Rydberg blockade on an 11-site fragment of the face-centred cubic lattice, at detuning Δ = 2

Among 11 atoms, the blockaded pairs are 1–2, 1–3, 2–3, 2–5, 3–4, 3–5, 3–6, 4–6, 6–8, 6–9, 7–9, 7–10, 8–9, 9–10, 9–11, 10–11. No such pair may be doubly excited. In units of half the Rabi frequency, H = −Σ σˣᵢ − Δk on the allowed configurations, where k counts excited atoms and Δ = 2. Bound the lowest energy E₀.

Bounds, including those on Hψ/ψ, ⟨k⟩ and the cliques' levels, are rounded outwards (lower ones down, upper ones up). Widths come from the printed bounds.

Keeping the blockade only inside the cliques {1}, {2,3,5}, {4}, {6,8,9}, {7,10}, {11} enlarges the space, which can only lower the energy. Each clique is then a superatom whose drive grows as √size, with lowest level −(2 + √(4 + 4×3))/2 = −3, −(2 + √(4 + 4×2))/2 > −2.733 and −(2 + √(4 + 4×1))/2 > −2.415, so E₀ ≥ −2×3 − 2.733 − 3×2.415 = −15.978.

Off-diagonal elements are ≤ 0, so E₀ ≥ min Hψ/ψ for any ψ > 0 (Barta). The N(k) configurations with k excitations leave at most F(k) atoms free to be excited. Take ψ = 1.46ᵏ. Then Hψ/ψ (last column) is lowest for an excited set that leaves the most free:
k | N | such a set | its free atoms | F | −k/1.46 − 2k − 1.46F ≥
0 | 1 | {} | {1…11} | 11 | −16.06
1 | 11 | {1} | {4…11} | 8 | −14.37
2 | 39 | {1,5} | {4,6…11} | 7 | −15.59
3 | 53 | {1,4,5} | {7…11} | 5 | −15.36
4 | 32 | {1,4,5,8} | {7,10,11} | 3 | −15.12
5 | 9 | {1,4,5,7,8} | {11} | 1 | −14.89
6 | 1 | {1,4,5,7,8,11} | {} | 0 | −16.11
So this ψ gives E₀ ≥ −16.11. From above, ψ = 3.1ᵏ weights the rows by N×9.61ᵏ ≈ 1, 106, 3602, 47,038, 272,925, 737,665, 787,663. The unrounded weights give ⟨k⟩ ≥ 5.221, so E₀ ≤ −(2 + 2/3.1)⟨k⟩ ≤ −13.81.

Now let ψ be any function of k. Barta gives E₀ ≥ −15.24 if every ratio r(k) = ψ(k+1)/ψ(k) has F(k)r(k) ≤ 15.24 − 2k − k/r(k−1). Rounding each down:
  r(0) = 15.24/11 → 1.385
  r(1) = (15.24 − 2 − 1/1.385)/8 → 1.564
  r(2) = (15.24 − 4 − 2/1.564)/7 → 1.423
  r(3) = (15.24 − 6 − 3/1.423)/5 → 1.426
  r(4) = (15.24 − 8 − 4/1.426)/3 → 1.478
  r(5) = (15.24 − 10 − 5/1.478)/1 → 1.857
and finally 15.24 − 12 − 6/1.857 ≈ 0.0090 ≥ 0. This is a tridiagonal eigenproblem with squared off-diagonals (k+1)F(k) = 11, 16, 21, 20, 15, 6. Rayleigh's upper bound replaces F(k) by its mean (k+1)N(k+1)/N(k), giving 11, 2²×39/11 ≈ 14.2, 3²×53/39 ≈ 12.2, 4²×32/53 ≈ 9.66, 5²×9/32 ≈ 7.03, 6²×1/9 ≈ 4.00.

Or each excited atom brings its own factor:
atoms | neighbours | factor | true occupation ≈
1, 5, 7, 11 | 1: {2,3} | 2.22 | 0.85
4, 8 | 4: {3,6} | 2.22 | 0.85
2, 10 | 2: {1,3,5} | 0.34 | 0.003
6 | 6: {3,4,8,9} | 0.34 | 0.003
3, 9 | 3: {1,2,4,5,6} | 0.19 | 0.0001
Of the 146 configurations, none is worse than the first of these three:
  {2,6,10} excited, none free: −6 − 3/0.34 ≥ −14.824
  {2,4,8,10} excited, none free: −8 − 2/0.34 − 2/2.22 ≥ −14.784
  {1,5,6,10} excited, none free: −8 − 2/2.22 − 2/0.34 ≥ −14.784
So E₀ ≥ −14.824, against −16.11 with one factor.

Barta's and Rayleigh's bounds, each optimized separately, with parameters counted after symmetry and widths relative to the 2.51132 that driving provably gains below −12:
  ψ(k), from the two tridiagonal eigenvalues (6 parameters): [−15.2376, −13.8237], 56%
  a factor per excited atom (5 parameters): [−14.7069, −14.5100], 7.8%
  × a function of k (10 parameters): [−14.5837, −14.5103], 2.9%
  × a factor per free atom (13 parameters): [−14.5135, −14.5113], 0.088%
  × second-neighbour pair factors (19 parameters): [−14.51143, −14.51132], 0.0044%
  eigenvector (all 146 configurations): [−14.51133, −14.51132]

Eigenvectors also give E₀ ≥ −13.2612 at Δ = 1.75 and −15.7991 at 2.25. By concavity in Δ, the ground state's ⟨k⟩ lies between 4(14.51132 − 13.2612) = 5.00048 and 4(15.7991 − 14.51132) = 5.15112.